Building the Kantorovich potential of four electrons on 8 sites of a honeycomb lattice

A finite lattice model has four electrons, at most two per site. Along two unit vectors at 60°, the sites are A (3,0), B (3,1), C (4,1), D (4,2), E (0,3), F (2,3), G (3,3), H (1,4):

     A
      B C
         D
  E   F G
     H

The Coulomb pair energy 60/r is rounded to w = 60, 35, 30, 23, 20, 17, 17 at squared distances r² = 1, 3, 4, 7, 9, 12, 13. A pair on one site has w = 120. The mean occupations are ρ = A 0.8, B 0.4, C 0.2, D 0.2, E 1.4, F 0.4, G 0.2, H 0.4. A plan is a mixture of configurations (lists of occupied sites) with these means, and V is the least mean repulsion of any plan. No quantum state with these occupations has less.

The pair energies are
    A   B   C   D   E   F   G   H
A 120  60  35  23  20  23  20  17
B     120  60  35  23  35  30  23
C         120  60  17  30  35  20
D             120  17  35  60  23
E                 120  30  20  35
F                     120  60  60
G                         120  35
H                             120

Given any potential u on the sites, call a configuration's repulsion minus its sum of u its net energy. If c is the lowest of the 266 net energies, averaging gives V ≥ c + Σ u_i ρ_i. Start from the Hartree potential Σ_j w_ij ρ_j, rounded: u = A 180, B 176, C 139, D 127, E 230, F 171, G 137, H 159. The lowest is AEEF, with c = 243 − 180 − 230 − 230 − 171 = −568, so V ≥ −568 + 749 = 181.

If every lowest configuration has at most k electrons in a set S, but ρ(S) > k, raising u on S by δ gains δ(ρ(S) − k), until a fuller configuration ties. Each step scans many sets for an S with a large gain. It lists the configurations that are lowest, then one that ties with them soonest and its present net energy.
1. S = BCDEG has ρ = 2.4 but gets 2 from AEEF. AEEG has 3 there, at 220 − 180 − 230 − 230 − 137 = −557, so δ = 11. Now u = (180, 187, 150, 138, 241, 171, 148, 159), c = −590, V ≥ 185.4.
2. S = BCDEFGH has ρ = 3.2 but gets 3 from AEEF, AEEG. BEEG has 4 there, at 236 − 187 − 241 − 241 − 148 = −581, so δ = 9. Now u = (180, 196, 159, 147, 250, 180, 157, 168), c = −617, V ≥ 187.2.
3. S = D has ρ = 0.2 but gets none from AEEF, AEEG, BEEG. ADEE has 1 there, at 217 − 180 − 147 − 250 − 250 = −610, so δ = 7. Now u = (180, 196, 159, 154, 250, 180, 157, 168), c = −617, V ≥ 188.6.
4. S = C has ρ = 0.2 but gets none from ADEE, ADEH, AEEF, AEEG, BEEG. ACEF has 1 there, at 155 − 180 − 159 − 250 − 180 = −614, so δ = 3. Now u = (180, 196, 162, 154, 250, 180, 157, 168), c = −617, V ≥ 189.2.
5. S = AB has ρ = 1.2 but gets 1 from ACEF, ADEE, ADEH, AEEF, AEEG, BEEG. ABEH has 2 there, at 178 − 180 − 196 − 250 − 168 = −616, so δ = 1. Now u = (181, 197, 162, 154, 250, 180, 157, 168), c = −618, V ≥ 189.4.

The lowest configurations can now be mixed into ρ, and such a plan attains the bound:
probability | configuration | repulsion | sum of u
0.2 | ABEH | 60 + 20 + 17 + 23 + 23 + 35 = 178 | 796
0.2 | ACEF | 35 + 20 + 23 + 17 + 30 + 30 = 155 | 773
0.2 | ADEH | 23 + 20 + 17 + 17 + 23 + 35 = 135 | 753
0.2 | AEEF | 20 + 20 + 23 + 120 + 30 + 30 = 243 | 861
0.2 | BEEG | 23 + 23 + 30 + 120 + 20 + 20 = 236 | 854
Hence V = 0.2·178 + 0.2·155 + 0.2·135 + 0.2·243 + 0.2·236 = 189.4, which is 185.2 below the mean field, ½Σ_ij w_ij ρ_i ρ_j = 374.6. Relative to that 185.2, the gap was 4.5% initially, 2.2% after step 1, 0.43% after step 3 and 0.11% after step 4.